An electron and a repulsive charge in a disc with a magnetic field: hypervirial bounds

In effective atomic units, H = ½(−i∇ + A)² + 1/r acts in the 2D continuum region r < 4, with ψ = 0 at r = 4. The vector potential A_φ = 0.05r describes a uniform field B = 0.1. States go as e^(imφ). Use moments of the density to locate E, the lowest level with m = −1, and its force on the wall at r = R = 4, meaning −∂E/∂R at fixed potential. Levels are counted within that sector.

Bounds, including intermediate ones, are rounded outwards (lower ones down, upper ones up), and the e at which the search starts is rounded down. Gaps come from the printed numbers.

Here ½(m/r + A_φ)² = 0.5/r² − 0.05 + 0.00125r². With r = 4x and e = 32E, u = √r × (radial function) obeys −u″ + Qu = eu, where Q = (3/4)/x² + 8/x − 8/5 + (16/25)x². Let ∫u² dx = 1 and w = u′(1)². For g(0) = 0, the commutator with g∂ + ∂g gives ⟨Dg⟩ = g(1)w, where Dg = ½g‴ + 2(e − Q)g′ − Q′g. So
  g = x: w = 2e − 8⟨1/x⟩ + 16/5 − (64/25)⟨x²⟩
  g = x²: w = 4e⟨x⟩ − (3/2)⟨1/x⟩ − 24 + (32/5)⟨x⟩ − (96/25)⟨x³⟩
  g = x³: w = 6e⟨x²⟩ − 40⟨x⟩ + (48/5)⟨x²⟩ − (128/25)⟨x⁴⟩
  g = x⁴: w = 8e⟨x³⟩ + (15/2)⟨x⟩ − 56⟨x²⟩ + (64/5)⟨x³⟩ − (32/5)⟨x⁵⟩
  g = x⁵: w = 10e⟨x⁴⟩ + 24⟨x²⟩ − 72⟨x³⟩ + 16⟨x⁴⟩ − (192/25)⟨x⁶⟩
  g = x⁶: w = 12e⟨x⁵⟩ + (105/2)⟨x³⟩ − 88⟨x⁴⟩ + (96/5)⟨x⁵⟩ − (224/25)⟨x⁷⟩
  g = x⁷: w = 14e⟨x⁶⟩ + 96⟨x⁴⟩ − 104⟨x⁵⟩ + (112/5)⟨x⁶⟩ − (256/25)⟨x⁸⟩
  g = x⁸: w = 16e⟨x⁷⟩ + (315/2)⟨x⁵⟩ − 120⟨x⁶⟩ + (128/5)⟨x⁷⟩ − (288/25)⟨x⁹⟩
If Dg > 0 inside and g(1) ≤ 0, the two sides have opposite signs, so no level has that e. Dg is linear in e, so checking two energies excludes all between. The windows below are placed knowing the levels, from local-energy bounds.

Since 1/r − 0.05 + 0.00125r² ≥ 0.22, and the lowest level without it is at least 0.4588, E ≥ 0.6788. The search therefore starts at e = 21.

g = x − 6x² + 23x³ − 45x⁴ + 39x⁵ − 12x⁶ has g(1) = 0 and
  x·Dg = e(2x − 24x² + 138x³ − 360x⁴ + 390x⁵ − 144x⁶) + 1 + (736/5)x − (12959/10)x² + (91856/25)x³ − (99774/25)x⁴ + (39056/25)x⁵ + (288/5)x⁶ − (7488/25)x⁷ + (2688/25)x⁸.
At e = 21 that is 1 + (946/5)x − (17999/10)x² + (164306/25)x³ − (288774/25)x⁴ + (243806/25)x⁵ − (14832/5)x⁶ − (7488/25)x⁷ + (2688/25)x⁸, which stays above 0.77 on 0 < x < 1, coming closest near x = 0.36.
At e = 24 that is 1 + (976/5)x − (18719/10)x² + (174656/25)x³ − (315774/25)x⁴ + (273056/25)x⁵ − (16992/5)x⁶ − (7488/25)x⁷ + (2688/25)x⁸, which stays above 0.46 on 0 < x < 1, coming closest near x = 0.61.
This excludes 21 ≤ e ≤ 24.

g = 4x − 34x² + 152x³ − 364x⁴ + 447x⁵ − 266x⁶ + 61x⁷ has g(1) = 0 and
  x·Dg = e(8x − 136x² + 912x³ − 2912x⁴ + 4470x⁵ − 3192x⁶ + 854x⁷) + 19 + (4144/5)x − (45138/5)x² + (814024/25)x³ − (1266941/25)x⁴ + (890944/25)x⁵ − (45608/5)x⁶ − (51664/25)x⁷ + (59584/25)x⁸ − (15616/25)x⁹.
At e = 24 that is 19 + (5104/5)x − (61458/5)x² + (1361224/25)x³ − (3014141/25)x⁴ + (3572944/25)x⁵ − (428648/5)x⁶ + (460736/25)x⁷ + (59584/25)x⁸ − (15616/25)x⁹, which stays above 0.98 on 0 < x < 1, coming closest near x = 0.33.
At e = 26 that is 19 + (5184/5)x − (62818/5)x² + (1406824/25)x³ − (3159741/25)x⁴ + (3796444/25)x⁵ − (460568/5)x⁶ + (503436/25)x⁷ + (59584/25)x⁸ − (15616/25)x⁹, which stays above 0.23 on 0 < x < 1, coming closest near x = 0.68.
This excludes 24 ≤ e ≤ 26.

g = x − 18x² + 153x³ − 887x⁴ + 2495x⁵ − 3413x⁶ + 2225x⁷ − 556x⁸ has g(1) = 0 and
  x·Dg = e(2x − 72x² + 918x³ − 7096x⁴ + 24950x⁵ − 40956x⁶ + 31150x⁷ − 8896x⁸) + 19 + (2176/5)x − (128877/10)x² + (2775456/25)x³ − (18505349/50)x⁴ + (13827016/25)x⁵ − (1894114/5)x⁶ + (486992/5)x⁷ + (408672/25)x⁸ − 22784x⁹ + (160128/25)x¹⁰.
At e = 35 that is 19 + (2526/5)x − (154077/10)x² + (3578706/25)x³ − (30923349/50)x⁴ + (35658266/25)x⁵ − (9061414/5)x⁶ + (5938242/5)x⁷ − (7375328/25)x⁸ − 22784x⁹ + (160128/25)x¹⁰, which stays above 0.055 on 0 < x < 1, coming closest near x = 0.65.
At e = 48 that is 19 + (2656/5)x − (163437/10)x² + (3877056/25)x³ − (35535749/50)x⁴ + (43767016/25)x⁵ − (11723554/5)x⁶ + (7962992/5)x⁷ − (10266528/25)x⁸ − 22784x⁹ + (160128/25)x¹⁰, which stays above 2 on 0 < x < 1, coming closest near x = 0.35.
This excludes 35 ≤ e ≤ 48.

Local-energy bounds show that the lowest level is the only one between e = 26 and 35, with the next Δ ≈ 39.3 higher. For each degree of g, linear programs extend chains of excluded windows inwards from those two values until the steps become small, each aimed part of the way to the known level and checked exactly. On what is left, any g with g(1) = 1 puts w between the extremes of Dg.
degree | new windows | e ≥ | e ≤ | gap/Δ | w ≥ | w ≤ | seconds
4 | 0 | 26.0 | 35.0 | 0.23 | 15 | 57 | 0.06
6 | 0 | 26.0 | 35.0 | 0.23 | 37 | 57 | 0.08
8 | 11 | 27.9 | 29.3 | 0.036 | 43.1 | 46.2 | 0.3
10 | 13 | 28.678 | 28.749 | 0.0018 | 44.86 | 45.11 | 0.4
12 | 10 | 28.694 | 28.719 | 6.4e-4 | 44.971 | 45.071 | 0.4
14 | 13 | 28.7084 | 28.7150 | 1.7e-4 | 45.025 | 45.063 | 0.6
16 | 9 | 28.7115 | 28.7149 | 8.7e-5 | 45.044 | 45.061 | 0.7
The best of these give 0.89723 ≤ E ≤ 0.89735, and the force w/(2R³) = w/128 lies between 0.35190 and 0.35204.

The eigenfunction has e ≈ 28.71, ⟨1/x⟩ ≈ 1.823, ⟨x⟩ ≈ 0.6003 and ⟨x²⟩ ≈ 0.3849 (uncertified), so the first relation reads w ≈ 57.42 − 14.58 + 3.20 − 0.99 ≈ 45.1.